Weighted cluster bounds for the t–J model on the chain at n = 3/4

Spin-½ electrons move on an infinite one-dimensional lattice, and the operators c are projected so that no site is doubly occupied. The bonds are j–(j+1). Each site has two bonds.

  H = Σ_bonds [−t T_ij + J(S_i·S_j − (1/4) n_i n_j)],

with T_ij = Σ_σ (c†_iσ c_jσ + h.c.), n_i = n_i↑ + n_i↓ and S_i the spin at i. Here t = 1 and J = 0.5. There are n = 3/4 electrons per site, and e is the ground-state energy per site. How well do clusters of 2 to 10 sites bound e from below?

Bounds are rounded outwards (lower ones down, upper ones up), and a tiny safety margin can shift even round values. Unless stated otherwise, gaps and percentages come from the printed numbers.

Single bonds. First write H as a sum of two-site operators h.
  1 per cell: h = −T_12 + 0.5 S_1·S_2 − 0.125 n_1 n_2. With N = 0 to 2 electrons the lowest levels are 0, −1 and −0.5.
A bond holds N = 3/2 on average, and the cheapest mixture has N = 1 and 2, with weights 1/2 and 1/2, so e ≥ 1/2 × (−1) + 1/2 × (−0.5) = −0.7500.

Upper bounds come from trial states. Uncorrelated sites, filled at random, have energy −9/128. A Fermi sea with one fixed spin direction on each site (a net spin of 0.38 per site) gives e ≤ −0.45015. Matrix-product states of bond dimension 16, 40 and 100 give e ≤ −0.62969, −0.63079 and −0.63103. A gap is the distance from a lower bound to −0.63103, relative to the energy −9/128 + 0.63103 ≈ 0.56072 gained over the uncorrelated sites.

Anderson's clusters. Averaging a ground state over the lattice's symmetries keeps its energy and gives equivalent terms equal means. So if a cluster operator h has the same total coefficient, for each type of term, as one cell of H − μ Σ n_i, then e − 0.75μ = ⟨h⟩, which is at least the lowest level λ of h over all sectors of particle number and Sᶻ. Each bound has its own best μ, and a cluster's means refer to a mixture of the lowest states of h with the right density. The table gives the lower bound on e when each total is shared equally, and when the shares are optimized.
row | sites | bonds | largest sector | equal weights | optimized | gap | seconds
(a) | 0 1 2 | 2 | 6 | −0.72606 | −0.71876 | 16% | <0.1
(b) | 0 1 2 3 | 3 | 12 | −0.70753 | −0.68879 | 10% | <0.1
(c) | 0 1 2 3 4 | 4 | 30 | −0.68354 | −0.66468 | 6.0% | <0.1
(d) | 0 1 2 3 4 5 | 5 | 90 | −0.66802 | −0.65268 | 3.9% | <0.1
(e) | 0 1 2 3 4 5 6 | 6 | 210 | −0.66506 | −0.64779 | 3.0% | 0.2
(f) | 0 1 2 3 4 5 6 7 | 7 | 560 | −0.67030 | −0.64776 | 3.0% | 0.4
(g) | 0 1 2 3 4 5 6 7 8 | 8 | 1680 | −0.65718 | −0.64193 | 1.9% | 0.8
(h) | 0 1 2 3 4 5 6 7 8 9 | 9 | 4200 | −0.65466 | −0.63963 | 1.5% | 5
With equal weights (f) loses to some smaller cluster. Optimized, (d) with 6 sites beats every equal-weight row.

Number the sites as listed, from 1. Row (a) has bonds 12 23. Its optimized weights, at μ = 1.37, round to
  h = −(T_12 + T_23)/2 + 0.5(S_1·S_2 + S_2·S_3)/2 − 0.125(n_1 n_2 + n_2 n_3)/2 − 0.75(n_1 + n_3)/2 − 0.62 n_2.
With 0, 1, 2, … electrons the lowest levels are about 0.00, −1.22, −1.747, −1.745. The proved minimum gives e ≥ −1.74668 + 1.37 × 0.75 = −0.71918. A separate certificate, not shown, has less rounded coefficients, and its own minimum over all particle numbers gives −0.71876.

Row (c) has bonds 12 23 34 45. Its optimized weights, at μ = 0.71, round to
  h = −0.38(T_12 + T_45)/2 − 0.62(T_23 + T_34)/2 + 0.14(S_1·S_2 + S_4·S_5)/2 + 0.36(S_2·S_3 + S_3·S_4)/2 − 0.075(n_1 n_2 + n_4 n_5)/2 − 0.05(n_2 n_3 + n_3 n_4)/2 − 0.08(n_1 + n_5)/2 − 0.38(n_2 + n_4)/2 − 0.25 n_3.
The levels are about 0.00, −0.69, −1.07, −1.197, −1.197, −1.07. The proved minimum gives e ≥ −1.19732 + 0.71 × 0.75 = −0.66482. A separate certificate with less rounded coefficients gives −0.66468.

Row (d) has bonds 12 23 34 45 56. Its optimized weights, at μ = 0.86, round to
  h = −0.24(T_12 + T_56)/2 − 0.47(T_23 + T_45)/2 − 0.29 T_34 + 0.1(S_1·S_2 + S_5·S_6)/2 + 0.24(S_2·S_3 + S_4·S_5)/2 + 0.16 S_3·S_4 − 0.04(n_1 n_2 + n_5 n_6)/2 − 0.055(n_2 n_3 + n_4 n_5)/2 − 0.03 n_3 n_4 − 0.1(n_1 + n_6)/2 − 0.31(n_2 + n_5)/2 − 0.45(n_3 + n_4)/2.
The levels are about 0.00, −0.64, −1.02, −1.21, −1.297, −1.298, −1.22. The proved minimum gives e ≥ −1.29829 + 0.86 × 0.75 = −0.65329. A separate certificate with less rounded coefficients gives −0.65268.

Row (g) has bonds 12 23 34 45 56 67 78 89. In its certificate, at μ = 0.78, h is the sum over rows of the coefficient times the average of the operators.
operators | equal share | mean at equal shares (uncertified) | optimized coefficient, rounded
T_ij, total −1:
  T_12, T_89 | 1/4 | 0.41 | −0.09
  T_23, T_78 | 1/4 | 0.55 | −0.19
  T_34, T_67 | 1/4 | 0.50 | −0.32
  T_45, T_56 | 1/4 | 0.43 | −0.4
S_i·S_j, total 0.5:
  S_1·S_2, S_8·S_9 | 1/4 | −0.37 | 0.04
  S_2·S_3, S_7·S_8 | 1/4 | −0.18 | 0.1
  S_3·S_4, S_6·S_7 | 1/4 | −0.18 | 0.16
  S_4·S_5, S_5·S_6 | 1/4 | −0.25 | 0.2
n_i n_j, total −0.125:
  n_1 n_2, n_8 n_9 | 1/4 | 0.57 | −0.02
  n_2 n_3, n_7 n_8 | 1/4 | 0.43 | −0.03
  n_3 n_4, n_6 n_7 | 1/4 | 0.45 | −0.035
  n_4 n_5, n_5 n_6 | 1/4 | 0.51 | −0.04
n_i, total −0.78:
  n_1, n_9 | 2/9 | 0.84 | −0.02
  n_2, n_8 | 2/9 | 0.73 | −0.1
  n_3, n_7 | 2/9 | 0.69 | −0.2
  n_4, n_6 | 2/9 | 0.74 | −0.29
  n_5 | 1/9 | 0.76 | −0.17
The levels are about 0.00, −0.48, −0.80, −1.00, −1.13, −1.196, −1.227, −1.227, −1.208, −1.13. The proved minimum gives e ≥ −1.22727 + 0.78 × 0.75 = −0.64227. A separate certificate with less rounded coefficients gives −0.64193. Equal weights let ⟨S_3·S_4⟩ exceed ⟨S_1·S_2⟩ by 0.19, and the optimum brings both to about −0.25.

Reweighting (g) gains 0.01525, or 58% of its gap at equal weights. By the unrounded bounds of separate runs, reweighting only S_i·S_j gives 36% of that gain, only n_i gives 35%, only n_i n_j gives 29% and only T_ij gives 21%. Reweighting all but S_i·S_j gives 69%, all but n_i gives 92%, all but n_i n_j gives over 99% and all but T_ij gives 80%.

The gap 0.01090 of (g) splits among the terms of H by the difference of their uncertified means:
term | coefficient per site | mean in the bound | in the best trial state | part of the gap
T_ij | −1 | 0.45500 | 0.44706 | 0.00794
S_i·S_j | 0.5 | −0.24578 | −0.23938 | 0.00320
n_i n_j | −0.125 | 0.51225 | 0.51427 | −0.00025
These approximate parts add up to 0.01089.

Result: −0.63963 ≤ e ≤ −0.63103, a gap of 1.5%. The lower bound comes from row (h), by a separate certificate that is not shown. The best mean-field energy found, −0.45015, is too high by 0.18088 to 0.18948.